Three-spin clusters in a Heisenberg magnet on a trigonal bipyramid

Site i has spin sᵢ and spin vector Sᵢ (ħ = 1). Enclose the lowest eigenvalue E₀ of
  (a) H = 3S₁·S₂ + 3S₁·S₃ + 2S₁·S₄ + 2S₁·S₅ + 3S₂·S₃ + 2S₂·S₄ + 2S₂·S₅ + 2S₃·S₄ + 2S₃·S₅, with all spins 1/2
  (b) H = 2S₁·S₂ + 2S₁·S₃ + S₁·S₄ + 4S₁·S₅ + 2S₂·S₃ + 4S₂·S₄ + 4S₂·S₅ + 4S₃·S₄ + 4S₃·S₅, with all spins 1/2

Bounds are rounded outwards (lower ones down, upper ones up). Percentages come from the rounded numbers as printed.

(a) Giving each term its own lowest eigenvalue, E₀ ≥ −63/4. On the doublets of three spins ½, the swaps 2Sᵢ·Sⱼ + ½ act as reflections in mirrors 60° apart. So a cluster with couplings u, v, w has the levels −(u + v + w)/4 ± R/2, with R² = u² + v² + w² − uv − uw − vw, and a quartet at (u + v + w)/4. Split H into these parts:
  S₁·S₂ + S₁·S₃ + S₂·S₃ has R² = 1 + 1 + 1 − 1 − 1 − 1 = 0, minimum −3/4
  S₁·S₂ + S₁·S₄ + S₂·S₄ has R² = 0, minimum −3/4
  S₁·S₂ + S₁·S₅ + S₂·S₅ has R² = 0, minimum −3/4
  S₁·S₃ + S₁·S₄ + S₃·S₄ has R² = 0, minimum −3/4
  S₁·S₃ + S₁·S₅ + S₃·S₅ has R² = 0, minimum −3/4
  S₂·S₃ + S₂·S₄ + S₃·S₄ has R² = 0, minimum −3/4
  S₂·S₃ + S₂·S₅ + S₃·S₅ has R² = 0, minimum −3/4
The shared terms add up: 1 + 1 + 1 = 3 for S₁·S₂, S₁·S₃, S₂·S₃; 1 + 1 = 2 for S₁·S₄, S₂·S₄, S₁·S₅, S₂·S₅, S₃·S₄, S₃·S₅. So E₀ ≥ −21/4 = −5.25.

For an upper bound, take the state with
  S₄ + S₅ (spin 1) and S₂ coupled to spin 1/2 up, with scalar product −1 and ⟨S₂ᶻ⟩ = −1/6, ⟨S₄ᶻ⟩ = ⟨S₅ᶻ⟩ = 1/3
  the singlet S₁·S₃ = −3/4
In a group of sites at its largest spin p, Sᵢ acts as sᵢ/p times the group's spin, and an inner bond gives sᵢsⱼ. The moments follow from a rule: if spins p and q are coupled to total spin S with Sᶻ = S, the first has the mean z component [S(S+1) + p(p+1) − q(q+1)]/(2S + 2). A bond between separate factors of the state gives ⟨Sᵢᶻ⟩⟨Sⱼᶻ⟩. This gives ⟨H⟩ = 3·(−3/4) + 2·(−1/2) + 2·(−1/2) = −17/4 = −4.25.

Hence −5.25 ≤ E₀ ≤ −4.25, a gap of 24% of the trial energy's depth below the spectrum's mean (at 0). Numerically (uncertified) E₀ ≈ −4.2500, so the lower bound has all of the slack.

(b) Term by term, E₀ ≥ −81/4. Split H into these parts:
  (1/4)S₁·S₂ + (1/4)S₁·S₄ + (1/4)S₂·S₄ has R² = 1/16 + 1/16 + 1/16 − 1/16 − 1/16 − 1/16 = 0, minimum −3/16
  (7/4)S₁·S₂ + (7/4)S₁·S₅ + (7/4)S₂·S₅ has R² = 49/16 + 49/16 + 49/16 − 49/16 − 49/16 − 49/16 = 0, minimum −21/16
  (3/4)S₁·S₃ + (3/4)S₁·S₄ + (3/4)S₃·S₄ has R² = 9/16 + 9/16 + 9/16 − 9/16 − 9/16 − 9/16 = 0, minimum −9/16
  (5/4)S₁·S₃ + (9/4)S₁·S₅ + (9/4)S₃·S₅ has R² = 25/16 + 81/16 + 81/16 − 45/16 − 45/16 − 81/16 = 1, minimum −31/16
  (1/4)S₂·S₃ + (13/4)S₂·S₄ + (13/4)S₃·S₄ has R² = 1/16 + 169/16 + 169/16 − 13/16 − 13/16 − 169/16 = 9, minimum −51/16
  (7/4)S₂·S₃ + (7/4)S₂·S₅ + (7/4)S₃·S₅ has R² = 0, minimum −21/16
  (1/2)S₂·S₄ + (1/2)S₂·S₅ has R² = 1/4 + 1/4 − 1/4 = 1/4, minimum −1/2
Here 1/4 + 7/4 = 2 for S₁·S₂, S₂·S₃; 1/4 + 3/4 = 1 for S₁·S₄; 1/4 + 13/4 + 1/2 = 4 for S₂·S₄; 7/4 + 9/4 = 4 for S₁·S₅; 7/4 + 7/4 + 1/2 = 4 for S₂·S₅; 3/4 + 5/4 = 2 for S₁·S₃; 3/4 + 13/4 = 4 for S₃·S₄; 9/4 + 7/4 = 4 for S₃·S₅. So E₀ ≥ −9.

For an upper bound, take a + 2b + 2c, where a = (1,5)(2,4), b = (2,5)(3,4), c = (2,4)(3,5) are products of singlets (↑↓ − ↓↑)/√2, with the free spin up. Between two of them, Sᵢ·Sⱼ is −3/4 or 3/4 times the overlap if their bonds link i to j in an odd or even number of steps, and otherwise 0. So
  ⟨a|H|a⟩ = (3/4)(−4 − 4) = −6
  ⟨a|b⟩ = 1/4, ⟨a|H|b⟩ = (3/16)(2 + 2 − 1 − 4 + 2 − 4 − 4 − 4 − 4) = −45/16
  ⟨a|c⟩ = 1/2, ⟨a|H|c⟩ = (3/8)(2 − 4 − 4 − 4) = −15/4
  ⟨b|H|b⟩ = (3/4)(−4 − 4) = −6
  ⟨b|c⟩ = 1/2, ⟨b|H|c⟩ = (3/8)(2 − 4 − 4 − 4 − 4) = −21/4
  ⟨c|H|c⟩ = (3/4)(−4 − 4) = −6
and ⟨H⟩ = [−6 + 4·(−45/16) + 4·(−15/4) + 4·(−6) + 8·(−21/4) + 4·(−6)]/[1 + 4·(1/4) + 4·(1/2) + 4 + 8·(1/2) + 4] = −489/64 ≤ −7.6406.

Hence −9 ≤ E₀ ≤ −7.6406, a gap of 18% of the trial energy's depth below the spectrum's mean (at 0). Numerically E₀ ≈ −7.7200, so the lower bound has 94% of the slack.